When do the charges 3 and −5 bind the state (2,0,1)?

An electron in ℝ³ has H = −½Δ − 3/r_A + 5/r_B in atomic units, with A and B fixed R apart. In ξ = (r_A+r_B)/R and η = (r_B−r_A)/R, that state has axial angular momentum m = 1, 2 nodes in ξ and no node in η. We enclose the critical distance R* beyond which its energy E is negative.

Bounds are rounded outwards (lower ones down, upper ones up). Gaps and percentages come from the printed bounds, and the last table's shares are rounded down.

Far apart it is A's n = 4 parabolic state with n₁ = 2 and n₂ = 0, and E ≈ −9/32 + 5/R − 20/R², whose first two terms cancel at R = 160/9. By scaling, a level once bound stays so as R grows. At zero energy, 2r_Ar_B·H splits into X = −∂(ξ²−1)∂ + 1/(ξ²−1) + 2Rξ and Y = −∂(1−η²)∂ + 1/(1−η²) − 8Rη. The state is bound exactly when X's third eigenvalue α and Y's lowest β have α + β < 0.
Put κ² = 4R and x = κ(ξ−1). Expand in Laguerre functions, f = √x e^(−x/2) Σ cₖLₖ⁽¹⁾(x), whose squared norms go as the binomials C(k+1,1). X is the diagonal κ(2k+2) + κ²/2 + ¼, plus D†D with D = x d/dx + ½, minus 0.5κ/(x+2κ). D†D is a sum of squares, Σ ¼C(k+1,1)[k·cₖ₋₁ − (k+2)cₖ₊₁]². The last term is −1/4 plus more squares, since f²x/(x+2κ) is the minimum of (f−d)² + xd²/(2κ) over a second series d with coefficients dₖ. On series Σ (2l+1)uₗPₗ⁽¹⁾(η) of associated Legendre functions, Y has the form Σ C(l+1,2)[(2l+1)(l²+l−8R)uₗ² + 8R(l+2)(uₗ−uₗ₊₁)²]. Dropping squares lowers every eigenvalue, setting coefficients to zero raises it, and the negative pivots of Gaussian elimination count a form's negative eigenvalues. Forms are shown rounded, but their pivots come from the exact ones.

Take κ = 6.5, so R = 10.5625, and drop the squares that reach k ≥ 4 or l ≥ 7. X − 61 leaves a tail ≥ 25.1 and
−26.88c₀² − 27.75c₁² − 2.625c₂² + 48.5c₃² + 0.25(2c₁)² + 0.5(c₀ − 3c₂)² + 0.75(2c₁ − 4c₃)² + 0.25(c₀ − d₀)² + 0.5(c₁ − d₁)² + 0.75(c₂ − d₂)² + (c₃ − d₃)² + 0.03846(d₀ − d₁)² + 0.1154(d₁ − d₂)² + 0.2308(d₂ − d₃)²,
with the pivots 0.288 (d₀), −26.3 (c₀), 0.649 (d₁), −23.6 (c₁), 1.08 (d₂), 2.19 (c₂), 1.17 (d₃), 62.2 (c₃), so α ≥ 61. Y + 61 leaves a tail ≥ 32.5 and this matrix:
l | diagonal | to l+1 | pivot
1 | 189 | −253.5 | 189
2 | 1005 | −1014 | 665
3 | 3066 | −2535 | 1520
4 | 7290 | −5070 | 3062
5 | 15015 | −8873 | 6619
6 | 13923 | – | 2030
With no negative pivot, β ≥ −61, so R* ≥ 10.5625.

Take κ = 7.5, so R = 14.0625, and zero the coefficients with k ≥ 4 or l ≥ 7. X − 80 leaves the form
−36.88c₀² − 43.75c₁² − 20.63c₂² + 32.5c₃² + 0.25(2c₁)² + 0.5(c₀ − 3c₂)² + 0.75(2c₁ − 4c₃)² + (3c₂)² + 1.25(4c₃)² + 0.25(c₀ − d₀)² + 0.5(c₁ − d₁)² + 0.75(c₂ − d₂)² + (c₃ − d₃)² + 0.03333(d₀ − d₁)² + 0.1(d₁ − d₂)² + 0.2(d₂ − d₃)² + 0.3333d₃²,
with the pivots 0.283 (d₀), −36.3 (c₀), 0.629 (d₁), −39.6 (c₁), 1.03 (d₂), −6.86 (c₂), 1.50 (d₃), 65.7 (c₃), so α < 80. Y + 80 leaves this matrix:
l | diagonal | to l+1 | pivot
1 | 246 | −337.5 | 246
2 | 1290 | −1350 | 827
3 | 3864 | −3375 | 1660
4 | 9000 | −6750 | 2139
5 | 18150 | −11813 | −3152
6 | 33306 | – | 77570
With one negative pivot, β < −80, so R* < 14.0625.

With R tuned, longer cuts close in on R*:
Laguerre terms | Legendre terms | R* ≥ | R* < | gap/R* | time
4 | 2 | 6.0 | 68.3 | 506% | 10 ms
4 | 4 | 8.6 | 14.6 | 49% | 9 ms
4 | 6 | 10.9 | 12.6 | 14% | 9 ms
6 | 8 | 12.258 | 12.312 | 0.44% | 10 ms
9 | 10 | 12.30426 | 12.30447 | 0.0017% | 20 ms
9 | 12 | 12.304408 | 12.304436 | 0.00023% | 20 ms
13 | 12 | 12.3044308 | 12.3044315 | 5.7×10⁻⁶% | 30 ms
The estimate 160/9 was 44% too large.

Past 12.3, separation at E < 0 encloses the energy:
R | E | share of −9/32, at least | large-R series
14 | [−0.0213, −0.0212] | 7.5% | −0.0261
16 | [−0.0435, −0.0434] | 15% | −0.0469
20 | [−0.0794, −0.0793] | 28% | −0.0813
25 | [−0.113, −0.112] | 39% | −0.113
37 | [−0.161, −0.160] | 56% | −0.161
62 | [−0.206, −0.205] | 72% | −0.206